The order of the low levels of two electrons on charges 1, 1/2, 1/2, 1/2 and 1/2 (trigonal bipyramid, R = 3 bohr)

Two electrons move in the continuum around fixed point charges: X(1) and X(2) are the poles of a trigonal bipyramid with every edge R, and X(3), X(4) and X(5) go round its equator, where R = 3. In atomic units Ĥ = h₁ + h₂ + 1/r₁₂, with h = −∇²/2 − 1/r_X(1) − (1/2)/r_X(2) − (1/2)/r_X(3) − (1/2)/r_X(4) − (1/2)/r_X(5). Energies omit the Coulomb energy among the centres, 6·(1/4)/3 + 3·(1/2)/3 + (1/2)/4.899 ≈ 1.102. The point group is C3v, with X(1) at (0, 0, 2.04), X(2) at (0, 0, −2.86) and X(3) at (1.73, 0, −0.41) and the others placed by symmetry. Levels are numbered 1¹A₁, 2¹A₁, … in each sector. How much of their order can be proved?

Bounds are rounded outwards (lower ones down, upper ones up). Gaps come from the printed numbers.

The states of h below −0.214 are counted by the eigenvalues above 1 of its Birman–Schwinger kernel. Expanding that in 1425 Sturmians, with a bound on the rest, shows that eigenvalue number 30 is at most 0.968, so there are only 29: 10×a₁ + 9×e + a₂. Gaussian orbitals |i⟩ approximate those, and 4×a₁ + 2×e more allow for correlation. Bounds on their residuals prove h ≥ Σ eᵢ|i⟩⟨i| − 0.214(1 − P), where P projects on all 37. These are the main ones used below, with their radius about the centre of charge, their mean inverse distance from each kind of centre (which shows where they sit) and their e:

orbital | √⟨r²⟩ | ⟨1/r_X(1)⟩ | ⟨1/r_X(2)⟩ | ⟨1/r_X(3)⟩ | e
1a₁ | 2.18 | 0.81 | 0.27 | 0.42 | −1.1649
2a₁ | 2.63 | 0.57 | 0.44 | 0.41 | −0.9027
1e | 2.90 | 0.34 | 0.29 | 0.44 | −0.7313
3a₁ | 3.59 | 0.34 | 0.56 | 0.33 | −0.5989
4a₁ | 4.5 | 0.31 | 0.21 | 0.26 | −0.5112
2e | 4.2 | 0.31 | 0.25 | 0.28 | −0.4678

Without repulsion a configuration has its bare energy, the sum of its e. A state with an electron outside P is only known to lie above −1.1649 − 0.214 = −1.3789, a ceiling on every bound from these orbitals. Bazley's projection restores part of the repulsion: by Cauchy–Schwarz, 1/r₁₂ is at least the operator that is (Q r₁₂ Q)⁻¹ on a set Q of configurations and 0 elsewhere, so that replacement lowers every level. Here Q holds all 1369 products, and the true Ĥ in the same space gives upper bounds (31 s). Each gap is relative to the level's distance below the one-electron ion at −1.165.

level | leading configuration (uncertified) | its bare energy | lower | upper | gap
1¹A₁ | (1a₁)² 82% | −1.1649 − 1.1649 = −2.3298 | −1.907 | −1.894 | 1.8%
1³A₁ | 1a₁ 2a₁ 96% | −1.1649 − 0.9027 = −2.0676 | −1.784 | −1.780 | 0.65%
2¹A₁ | 1a₁ 2a₁ 62% | −1.1649 − 0.9027 = −2.0676 | −1.646 | −1.630 | 3.4%
1³E | 1a₁ 1e 95% | −1.1649 − 0.7313 = −1.8962 | −1.611 | −1.603 | 1.8%
1¹E | 1a₁ 1e 83% | −1.1649 − 0.7313 = −1.8962 | −1.565 | −1.552 | 3.4%
2³A₁ | 1a₁ 3a₁ 88% | −1.1649 − 0.5989 = −1.7638 | −1.510 | −1.504 | 1.8%
3¹A₁ | (2a₁)² 48% | −0.9027 − 0.9027 = −1.8054 | −1.509 | −1.499 | 3.0%
3³A₁ | 1a₁ 4a₁ 87% | −1.1649 − 0.5112 = −1.6761 | −1.451 | −1.446 | 1.8%
4¹A₁ | 1a₁ 4a₁ 56% | −1.1649 − 0.5112 = −1.6761 | −1.442 | −1.434 | 3.0%
5¹A₁ | (2a₁)² 30% | −0.9027 − 0.9027 = −1.8054 | −1.407 | −1.390 | 7.6%
2³E | 1a₁ 2e 70% | −1.1649 − 0.4678 = −1.6327 | −1.402 | −1.397 | 2.2%
2¹E | 1a₁ 2e 62% | −1.1649 − 0.4678 = −1.6327 | −1.401 | −1.395 | 2.6%

The same calculation puts every other level at −1.385 or above, so exactly 5·1 + 2·2 + 3·3 + 2·6 = 30 states lie lower, counting each level's spin and spatial degeneracy. The proved order is 1¹A₁ < 1³A₁ < 2¹A₁ < 1³E < 1¹E < {2³A₁, 3¹A₁} < 3³A₁ < 4¹A₁ < {5¹A₁, 2³E, 2¹E}, with overlapping enclosures in braces.

Separate Temple–Lehmann bounds with correlated Gaussians narrow 1¹A₁ to [−1.8972011, −1.8971029], 1³A₁ to [−1.7806014, −1.7805129], 2¹A₁ to [−1.6350, −1.6333] and 1³E to [−1.605552, −1.605252].

Where one configuration makes up at least half of both a triplet and a singlet of the same symmetry, the best of these enclosures test Hund's rule. The means are those of the pure configuration in each spin:

configuration | levels | ⟨r₁₂⟩ | ⟨1/r₁₂⟩ | singlet − triplet | lower level
1a₁ 2a₁ | 1³A₁, 2¹A₁ | 3.71, 2.67 | 0.306, 0.527 | [0.1455129, 0.1473014] | triplet
1a₁ 1e | 1³E, 1¹E | 3.66, 3.11 | 0.312, 0.412 | [0.040252, 0.053552] | triplet
1a₁ 4a₁ | 3³A₁, 4¹A₁ | 4.54, 4.43 | 0.254, 0.305 | [0.004, 0.017] | triplet
1a₁ 2e | 2³E, 2¹E | 4.33, 4.23 | 0.273, 0.307 | [−0.004, 0.007] | undecided